A particle in a convex pentagon

The vertices are A(0, 0), B(4, 1), C(4, 3), D(3, 4) and E(1, 3). Bound the lowest eigenvalue λ of the continuum −∇² with hard walls.

Bounds are rounded outwards (lower ones down, upper ones up), and mean energies are rounded up. Gaps and errors come from the printed bounds.

Each side has a linear function d that vanishes on it, and a point's distance from it is d/|∇d|.

side | function | length | value at (5/2, 2) | length/distance
AB | d₁ = 4y − x | √17 | 11/2 | 34/11
BC | d₂ = 4 − x | 2 | 3/2 | 4/3
CD | d₃ = 7 − x − y | √2 | 5/2 | 4/5
DE | d₄ = x + 5 − 2y | √5 | 7/2 | 10/7
EA | d₅ = 3x − y | √10 | 11/2 | 20/11

The area is S = 10, the perimeter P = 12.936, and the last column adds up to Q = 8.4710. As d₁ + d₂ + 2d₄ = 14, the inradius is R ≤ 14/(√17 + 1 + 2√5) ≤ 1.460. With j = 2.4048255… the first zero of J₀, the classical inequalities for convex regions give:

name | inequality | bound
Hersch | λ ≥ (π/2R)² | 1.157
Makai | λ ≥ (πP/4S)² | 1.032
Faber–Krahn | λ ≥ πj²/S | 1.816
Pólya–Szegő | λ ≤ j²Q/2S | 2.450
Pólya | λ ≤ (πP/2S)² | 4.129

Next, |∇ψ|² = (∂yψ)² + (∂xψ)². The longest chords in these directions are (13/4)×(0, 1) (between D and (3, 3/4)) and (11/3)×(1, 0) (between B and (1/3, 1)). On a chord t×v, the squared derivative along v costs at least π²/t², so λ ≥ π²(16/169 + 9/121) ≥ 1.668.

Barta's bound is the infimum of −∇²φ/φ for a positive φ. With φ = d₁^0.9 d₂^0.4 d₃^0.7 d₄^0.4 d₅^0.7 that ratio is

1.53/d₁² + 0.24/d₂² + 0.42/d₃² + 1.2/d₄² + 2.1/d₅² − 0.72/(d₁d₂) + 3.78/(d₁d₃) + 6.48/(d₁d₄) + 8.82/(d₁d₅) − 0.56/(d₂d₃) + 0.32/(d₂d₄) + 1.68/(d₂d₅) − 0.56/(d₃d₄) + 1.96/(d₃d₅) − 2.8/(d₄d₅).

Exact Bernstein coefficients on 15 triangles show it to be at least 1.23. At (2.5, 2.2), where d = (6.3, 1.5, 2.3, 3.1, 5.3), it is 1.235. This bound is below Faber–Krahn's.

Crouzeix–Raviart elements prove λ₂ ≥ 4.38, so Temple's bound is mean − variance/(4.38 − mean). The trial states are d₁d₂d₃d₄d₅ times a polynomial. The mean energy and variance below belong to the polynomial that is best for Temple, and Rayleigh's upper bound has its own.

degree | terms | mean | variance | Temple | Rayleigh | gap/Rayleigh | time
0 | 1 | 2.715 | 5.73 | no bound | 2.715 | – | 7 ms
1 | 3 | 2.1454 | 0.797 | 1.788 | 2.116 | 16% | 9 ms
2 | 6 | 2.129 | 0.762 | 1.790 | 2.086 | 14% | 10 ms
4 | 15 | 2.298 | 0.819 | 1.904 | 2.073 | 8.2% | 20 ms
6 | 28 | 2.264 | 0.673 | 1.945 | 2.069 | 6.0% | 30 ms
8 | 45 | 2.2354 | 0.570 | 1.969 | 2.06740 | 4.8% | 50 ms

Lehmann–Goerisch with 561 quintic finite-element functions gives 2.066525 ≤ λ ≤ 2.066529. Measured from the latter, Temple's error at degree 8 is about 110 times Rayleigh's. At E, with 135.0°, ψ grows as r^1.33, but these polynomials as r².